Effective mass along ∇x from the ground state's density, in an orthorhombic lattice with space group Pban

In the infinite continuum, H = −∇² + (∇²√ρ)/√ρ has ground state √ρ, where

ρ = 1 + 0.25 C₁ − 0.6 C₂ − 0.4 C₃
C₁ = cos z
C₂ = sin x sin y
C₃ = sin 2x cos y sin z

The coordinates are the phases of the reciprocal basis vectors, in which ∇² = ∂x² + 1.5∂y² + 2∂z². For small k along ∇x the lowest band is φ|k|². Bound φ = m/m*, which is also a mean-field condensate's superfluid fraction at this density.

Bounds are rounded outwards (lower ones down, upper ones up). Percentages come from the printed numbers.

For periodic u, the state √ρ exp(iκ(x + u)) has energy κ²J, where J = ⟨ρ|∇(x + u)|²⟩ is a mean over the cell. The best u is exact to order κ², so φ = min J. Subdividing the cell proves 0.14 ≤ ρ ≤ 1.86, so φ ≥ 0.14. By Cauchy–Schwarz, any conserved current also gives a lower bound. A uniform one gives φ ≥ 1/⟨1/ρ⟩ ≥ 0.81, and straight streamlines (Leggett) the mean of each line's harmonic mean, φ ≥ 0.87. At fixed x, ρ averages to 1, so no u(x) improves on φ ≤ 1.

Any u has a residual r = ∇·ρ∇(x + u), and correcting it would lower J by exactly ⟨r (−∇·ρ∇)⁻¹ r⟩. Replacing ρ there by its extremes puts the minimum between J − R/0.14 and J − R/1.86, where R = ⟨r (−∇²)⁻¹ r⟩. These twelve waves are needed, with −∇²f = tf:

wave | t | mean square
f₁ = cos x sin y | 2.5 | 1/4
f₂ = cos 2x cos y sin z | 7.5 | 1/8
f₃ = sin 2x | 4 | 1/2
f₄ = cos x sin y cos z | 4.5 | 1/8
f₅ = sin x sin 2y sin z | 9 | 1/8
f₆ = sin 2x cos 2y | 10 | 1/4
f₇ = cos 2x cos y sin 2z | 13.5 | 1/8
f₈ = sin 4x | 16 | 1/2
f₉ = sin 3x sin 2y sin z | 17 | 1/8
f₁₀ = sin 4x cos 2y | 22 | 1/4
f₁₁ = sin 4x cos 2z | 24 | 1/4
f₁₂ = sin 4x cos 2y cos 2z | 30 | 1/8

∇x·∇C₁ = 0, ∇x·∇C₂ = f₁ and ∇x·∇C₃ = 2 f₂. So u = 0 has r = −0.6 f₁ − 0.8 f₂ and R = 0.6²×(1/4)/2.5 + 0.8²×(1/8)/7.5 ≈ 0.04667, giving 0.666 ≤ φ ≤ 0.975, which gains nothing from below. Next vary u in f₁ and f₂.

−∇·(C₁∇f₁) = (5/2) f₄
−∇·(C₂∇f₁) = (1/2) f₃ − (5/4) f₆
−∇·(C₃∇f₁) = (1/2) f₅ + (3/2) f₉
−∇·(C₁∇f₂) = (19/4) f₇
−∇·(C₂∇f₂) = −(7/4) f₅ + (11/4) f₉
−∇·(C₃∇f₂) = f₈ + (11/8) f₁₀ − (3/2) f₁₁ − (15/8) f₁₂

With coefficients c₁ and c₂, J = 1 + 0.3 c₁ + 0.2 c₂ + 0.625 c₁² + 0.9375 c₂². Near its minimum, u = −0.24 f₁ − 0.11 f₂ has J ≈ 0.9533 and
r = 0.025 f₂ − 0.072 f₃ + 0.15 f₄ + 0.0675 f₅ + 0.18 f₆ + 0.130625 f₇ − 0.044 f₈ − 0.3255 f₉ − 0.0605 f₁₀ + 0.066 f₁₁ + 0.0825 f₁₂.
Then R ≈ 0.00327 (its largest parts being 25% from f₆, 24% from f₉ and 20% from f₃), so 0.929 ≤ φ ≤ 0.952. The best u has the symmetry of ∇x·∇ρ, and all such waves up to a cutoff give:

symmetrized waves in u | J ≤ | φ ≥ | φ ≤ | width/(1 − φ) | time
6 with t ≤ 7.5 | 0.952 | 0.937 | 0.951 | 28% | 2 ms
14 with t ≤ 12.5 | 0.9508 | 0.9422 | 0.9502 | 16% | 1 ms
31 with t ≤ 22 | 0.9496 | 0.9476 | 0.9495 | 3.7% | 1 ms
69 with t ≤ 38 | 0.94929 | 0.94900 | 0.94927 | 0.53% | 1 ms
152 with t ≤ 63.5 | 0.949236 | 0.949213 | 0.949234 | 0.041% | 3 ms
335 with t ≤ 107.5 | 0.9492312 | 0.9492297 | 0.9492311 | 0.0028% | 6 ms

So 1.0534842 ≤ m*/m ≤ 1.0534858. Second order in ρ − 1 gives 1 − 0.04667, which is provably too high, by about 8.1% of 1 − φ. Along ∇y, φ lies in [0.9358, 0.9359], so that direction is heavier. Along ∇z, φ lies in [0.9602, 0.9603], so that direction is lighter.

Changing the modulation gives:

ρ | second order | certified φ
1 + 0.125 C₁ − 0.3 C₂ − 0.2 C₃ | 0.9883 | [0.9881, 0.9882]
1 − 0.6 C₂ − 0.4 C₃ | 0.9533 | [0.9504, 0.9505]
1 + 0.25 C₁ − 0.4 C₃ | 0.9893 | [0.9889, 0.9890]
1 + 0.25 C₁ − 0.6 C₂ | 0.9640 | [0.9613, 0.9614]